Ground-state energy of soft matter in the plane with the soft-core repulsion 1/(1 + (r/0.9)¹²)

Identical classical particles lie in the plane at mean density 1, with the pair energy v(r) = 1/(1 + (r/0.9)¹²). They may coincide. Bound e₀, the infimum of the energy per particle e over all periodic configurations, with any cell and any number of particles in it.

Bounds are rounded outwards (lower ones down, upper ones up). Unless stated otherwise, gaps come from the printed bounds.

Poisson summation gives, for any smooth and rapidly falling radial h,
e = [ĥ(0) − h(0)]/2 + ½ Σ n (v − h)(r) + ½ Σ m ĥ(k),
where n is the mean number of partners at distance r, m ≥ 0 is the Bragg intensity at |k| > 0 (1 for each reciprocal vector of a lattice), and transforms use exp(−2πik·x). The first term is Cohn and Kumar's bound if h ≤ v and ĥ ≥ 0. Numerically v̂(0) = 2.665, and v̂ dips to −0.26 at k = 0.88, so h = v isn't allowed. The triangular crystal has its first Bragg shell at 1.075, and putting that at the dip would take (1.075/0.88)² = 1.5 particles per site.

The best trial crystal from a wider scan, and four of its rivals, with each pair on a site costing v(0) = 1. Both v and e use the unrounded r, and e covers all shells, with the tail bounded.
crystal | per site | first three r (n) on other sites | v(r) | e, at most
triangular | 1 | 1.075 (6), 1.861 (6), 2.149 (6) | 0.106, 0.000163, 2.91×10⁻⁵ | 0.3200
square | 1 | 1 (4), 1.414 (4), 2 (4) | 0.220, 0.00439, 6.89×10⁻⁵ | 0.450
triangular | 2 | 1.52 (12), 2.632 (12), 3.039 (12) | 0.00186, 2.55×10⁻⁶, 4.55×10⁻⁷ | 0.512
square | 2 | 1.414 (8), 2 (8), 2.828 (8) | 0.00439, 6.89×10⁻⁵, 1.08×10⁻⁶ | 0.518
kagome | 2 | 1.316 (8), 2.28 (8), 2.632 (12) | 0.0104, 1.43×10⁻⁵, 2.55×10⁻⁶ | 0.542
Thick alternating slabs of two crystals do better: triangular with 2 per site (volume 0.68 per particle, e ≤ 0.6111) and triangular with 1 per site (volume 1.09 per particle, e ≤ 0.1994). The lever rule gives them 9/41 and 32/41 of the particles, so e₀ ≤ 0.2898.

A certificate of degree 3. With x = 0.8πr² and y = πk²/0.8, the transform takes x, x², x³ times e⁻ˣ to 1 − y, 2 − 4y + y², 6 − 18y + 9y² − y³ times 0.8^(−1) e⁻ʸ. So
h = (0.998 + 0.167x + 0.174x² − 0.058x³) e⁻ˣ has
ĥ = 0.8^(−1) (1.165 + 0.181y − 0.348y² + 0.058y³) e⁻ʸ.
Interval arithmetic proves h ≤ v and ĥ ≥ 0. It's nearly tight at r = 0 (v = 1.000, h = 0.9980), r = 1.19 (v = 0.03384, h = 0.03364) and k = 0.99 (ĥ = 0.00036). With ĥ(0) = 1.4563 it gives e₀ ≥ 0.229.

Higher degrees, verified in the same way, with the best of five widths. Gaps are relative to the upper bound. The shells (uncertified) are the first with a weight over 0.001 in the relaxed optimum, the cheapest n, m ≥ 0 that obey Poisson's formula to that degree. No configuration need have them.
degree | x/πr² | r (n) | k (m) | lower bound | gap | seconds (for that width)
3 | 0.8 | 0 (0.21), 1.19 (7.56) | 0.987 (6.27) | 0.2310 | 20% | 0.04
7 | 0.8 | 0 (0.22), 1.188 (7.35), 2.121 (11.4) | 0.974 (6.03), 1.739 (9.34) | 0.2371 | 18% | 0.06
15 | 0.8 | 0 (0.22), 1.187 (7.33), 2.058 (7.41) | 0.973 (6), 1.686 (6.07) | 0.2378 | 18% | 0.06
27 | 1.2 | 0 (0.22), 1.187 (7.33), 2.057 (7.32) | 0.973 (6), 1.685 (6) | 0.2378 | 18% | 0.2
Degree 41 gave no better verified bound. So 0.2378 ≤ e₀ ≤ 0.2898.

The gap, from unrounded values, shell by shell in the best trial state (within a slab, m is multiplied by its density):
crystal, per site | shell | n or m | share of gap
triangular, 2 | r = 0 | 1 | under 0.1%
triangular, 2 | r = 1.253 | 12 | 6.6%
triangular, 2 | k = 0.921 | 8.82 | 3.9%
triangular, 2 | k = 1.596 | 8.82 | 0.3%
triangular, 1 | r = 1.122 | 6 | 26.2%
triangular, 1 | r = 1.943 | 6 | 0.8%
triangular, 1 | k = 1.029 | 5.5 | 6.3%
triangular, 1 | k = 1.783 | 5.5 | 0.1%
The density difference between the slabs, which is intensity near k = 0, supplies 55.3%. Farther shells supply 0.5%.

The last h also proves e₀ ≥ 0.7378ρ − 0.5 at every density ρ. If no two particles are closer than r₀, h ≤ v is only needed beyond it, and degree 41 gives e ≥ 0.2470 for r₀ = 0.2, e ≥ 0.2590 for r₀ = 0.3 and e ≥ 0.2939 for r₀ = 0.5. So no configuration that keeps all particles 0.5 apart can reach e₀.

The relaxed optimum ignores that particles are indivisible. Its shells, unrounded, give the count X in a random disc of area 1.3 the variance 0.139, but an integer with that mean has at least 0.21. Averaging (X − 1)(X − 2) ≥ 0 gives Yamada's condition Σ n γ(r) ≥ 0.6, where γ is the overlap of two such windows, which ends at r = 1.287. So h + λγ ≤ v adds 0.3λ to the bound. With λ ≈ 0.70 and a new h of degree 27, 0.2598 ≤ e₀ ≤ 0.2898, which closes 42% of the gap. The first shells move to r (n) = 0 (0.25), 1.164 (6.12), 1.562 (2.76), 2.268 (12.6).